Weighted Anderson clusters for the spin-(½, 2) Heisenberg ladder with unequal legs

Each cell n ∈ ℤ has spins aₙ and bₙ of lengths ½ and 2 (ħ = 1), and

H = Σₙ [aₙ·aₙ₊₁ + 0.75 bₙ·bₙ₊₁ + 2 aₙ·bₙ].

Bound the ground-state energy per cell, e, by sharing each coupling among its copies in a finite cluster, equally and then optimally.

Gaps and percentage ranges come from the printed, rounded bounds, and the ranges are rounded outwards (lower ends down, upper ends up).

If the translates of K add up to H, then e is at least K's lowest level. All bounds are verified and rounded outwards. On the consecutive sites a₁, b₁, a₂, b₂ (written a₁…b₂), equal shares give

K = a₁·a₂ + (3/4) b₁·b₂ + a₁·b₁ + a₂·b₂.

For total spin 0, with a₁ + b₁ of length 3/2 or 5/2, the matrix is [[−36/5, −7√6/20], [−7√6/20, −51/20]]. The lowest sectors of K begin at −(39 + √393)/8 ≈ −7.35303 for total spin 0 (2 multiplets), −6.531 for 1 (4), −4.882 for 2 (4) and −2.391 for 3 (4). So e ≥ −7.354.

On a₁…a₃, equal shares give

K = (1/2) (a₁·a₂ + a₂·a₃) + (3/4) b₁·b₂ + a₁·b₁ + a₂·b₂.

The lowest sectors of K begin at −7.240 for total spin ½ (6 multiplets), −6.392 for 3/2 (8), −4.731 for 5/2 (8) and −2.241 for 7/2 (7). So e ≥ −7.240.

The lowest multiplet has ⟨a₁·a₂⟩ = −0.27 and ⟨a₂·a₃⟩ = −0.15; ⟨a₁·b₁⟩ = −1.458 and ⟨a₂·b₂⟩ = −1.433. To first order, moving part of a positive coupling to a copy with a higher mean raises the level. Optimizing and rounding gives

K = a₂·a₃ + 0.75 b₁·b₂ + 0.5 a₁·b₁ + 1.5 a₂·b₂.

The lowest sectors of K begin at −7.206 for total spin ½, −6.456 for 3/2, −4.987 for 5/2 and −2.713 for 7/2. So e ≥ −7.206.

Matrix-product states of bond dimension χ give e ≤ −6.106 (χ = 2), −6.318 (χ = 4), −6.369 (χ = 8), −6.385 (χ = 16) and −6.390 (χ = 32 to 48). For 8 of the 11 clusters tried, picked by their results, the table has the lower bound with equal shares, that level's total spin, and the bound with optimized shares. A gap is the distance to −6.390 as a fraction of |e| ≈ 6.390.

cluster | spins | states | equal shares | total spin | gap | optimized | gap | time
a₁…b₂ | 4 | 100 | −7.354 | 0 | 15% | −7.354 | 15% | 0.01 s
b₁…b₃ | 5 | 500 | −6.646 | 2 | 4.0% | −6.637 | 3.9% | 0.03 s
a₁…b₃ | 6 | 1000 | −6.638 | 3/2 | 3.9% | −6.605 | 3.4% | 0.09 s
b₁…a₄ | 6 | 1000 | −6.612 | 5/2 | 3.5% | −6.608 | 3.4% | 0.07 s
a₁…a₄ | 7 | 2000 | −6.613 | 2 | 3.5% | −6.590 | 3.1% | 0.1 s
b₁…b₄ | 7 | 5000 | −6.652 | ½ | 4.1% | −6.582 | 3.0% | 0.2 s
a₁…b₄ | 8 | 10000 | −6.669 | 0 | 4.4% | −6.577 | 2.9% | 1 s
a₁…a₅ | 9 | 20000 | −6.630 | ½ | 3.8% | −6.560 | 2.7% | 1 s

So −6.560 ≤ e ≤ −6.390. The lower bound comes from the row a₁…a₅, whose shares are listed below. On a₁…a₄ optimizing gains 0.023. With the rest kept equal, reweighting aₙ·aₙ₊₁ alone recovers 0.5% of the unrounded gain; bₙ·bₙ₊₁ alone, under 0.1%; aₙ·bₙ alone, 93% (separate gains need not add up).

On a₁…a₅, the rounded shares below, listed from left to right, prove e ≥ −6.560. At the optimum, some state of the lowest level gives all copies of a term one mean. The means are uncertified.

term | copies' means at equal shares | new shares | common mean at the optimum | trial state
aₙ·aₙ₊₁ | −0.25, −0.26, −0.25, −0.20 | 0.16, 0.31, 0.32, 0.21 | −0.240 | −0.237
bₙ·bₙ₊₁ | −4.99, −4.24, −4.99 | 0.15, 0.37, 0.23 | −4.646 | −4.433
aₙ·bₙ | −1.47, −1.38, −1.38, −1.44 | 0.06, 0.7, 0.88, 0.36 | −1.418 | −1.415

The classical energy is −5.25, so fluctuations deepen it by 21.7 to 25.0%. Linear spin-wave theory gives −6.3134, above [−6.560, −6.390].

With coupling J on aₙ·bₙ, the cluster a₁…a₃ has these rounded best shares. The upper bounds use χ ≤ 16.

J | equal-share bound | shares of aₙ·aₙ₊₁ | aₙ·bₙ | e ≥ | e ≤
0.5 | −5.265 | 0.45, 0.55 | 0.15, 0.35 | −5.256 | −4.417
1 | −5.846 | 0.3, 0.7 | 0.3, 0.7 | −5.827 | −5.020
3 | −8.704 | 0, 1 | 0.5, 2.5 | −8.658 | −7.824
4 | −10.186 | −0.25, 1.25 | 0.75, 3.25 | −10.131 | −9.289